Delsarte–Yudin bounds for 25 particles on the sphere S⁵ with the flat-topped repulsion exp(−r⁸)

N = 25 classical particles lie on the unit sphere in ℝ⁶, and r is the chord between two. The energy E sums exp(−r⁸) over all 300 pairs, and E₀ is its minimum. Particles may coincide.

Bounds are rounded outwards (lower ones down, upper ones up). Gaps and the slack on the trial come from the printed bounds, and shares of the slack are rounded so that they add up.

Write exp(−r⁸) as f(t), with t = x·y = 1 − r²/2. The zonal polynomials of S⁵ are P₁ = t, P₂ = (6t² − 1)/5, P₃ = (8t³ − 3t)/5, P₄ = (80t⁴ − 48t² + 3)/35, P₅ = (24t⁵ − 20t³ + 3t)/7, … By the addition theorem, each structure factor S_k = 1 + (2/25) Σ_pairs P_k(t) is a sum of squares. For h = Σ c_k P_k,
E = 312.5 c₀ − 12.5 h(1) + Σ_pairs (f − h) + 12.5 Σ_(k≥1) c_k S_k,
so E₀ ≥ 312.5 c₀ − 12.5 h(1) if h ≤ f and c₁, c₂, … ≥ 0. Numerically f = 0.111 + 0.426 P₁ + 0.696 P₂ + 0.519 P₃ − 0.112 P₄ − 0.654 P₅ − 0.575 P₆ + … The negative P₄ term rules out h = f.

Linear programs find h, and interval arithmetic proves h ≤ f. The dual optimum (uncertified) gives a particle w partners at each contact point t, and its first negative S_k shows the least degree worth trying next. Up to degree 1 nothing beats h = 0 noticeably.
degree | t (w) with w ≥ 0.01 | f(t) | lower bound | next S_k ≤ −0.002 (k ≤ 14) | seconds
2 | −1 (3), 0.094 (21) | <10⁻¹², 2×10⁻⁵ | 0.005 | S₃ = −3.1 | 0.05
3 | −0.513 (8.9), 0.235 (15.1) | <10⁻¹², 0.004 | 0.784 | – | 0.09

The best of 300 descents has, numerically, 3 kinds of site (10 + 10 + 5). Its pairs lie at t = −0.51989 (×10), −0.51585 (×30), −0.51275 (×20), −0.49227 (×40), −0.46564 (×15), 0.23254 (×20), 0.23572 (×10), 0.23658 (×5), 0.23688 (×40), 0.24876 (×60), 0.25066 (×20), 0.26718 (×30), where f = <10⁻¹², <10⁻¹², <10⁻¹², <10⁻¹², <10⁻¹², 0.003885, 0.004257, 0.004363, 0.004400, 0.006121, 0.006444, 0.009909 (at the unrounded t). Its S_k start 0.041, 0.056, 0.076, 0.11, 2.3, 1.6. Its verified energy gives 0.784 ≤ E₀ ≤ 1.112. Relative to the upper bound, the gap is 100% at degree 2 and 29% at 3.

A short certificate is exactly
h = 0.01671 + 0.0843 P₁ + 0.1334 P₂ + 0.1207 P₃,
with h ≤ f proved on 16 subintervals. It has h(1) = 0.35511 against f(1) = 1, so E₀ ≥ 0.783. Its slack on the trial is 0.329. From unrounded values, the S_k supply 76.3% of that, including S₁ (13.3%), S₂ (28.2%) and S₃ (34.8%). The table shares out the rest, assigning the trial's pairs to the nearest local minimum of f − h.
t | P₁, P₂, P₃ | f | h | pairs | share of slack
−0.513 | −0.513, 0.116, 0.092 | <10⁻¹² | −0.00001 | 115 | 2.3%
0.235 | 0.235, −0.134, −0.12 | 0.00417 | 0.00417 | 185 | 21.4%
1 | 1, 1, 1 | 1.00000 | 0.35511 | 0 | 0%

The same h gives E₀ ≥ 0.008355N² − 0.177555N for every N.
N | lower | trial's sites × occupancy | upper
23 | 0.33 | 1×2 + 21×1 | 1.63
24 | 0.551 | 24×1 | 0.975
25 | 0.783 | 25×1 | 1.112
26 | 1.03 | 1×2 + 24×1 | 2.18
27 | 1.29 | 2×2 + 23×1 | 3.26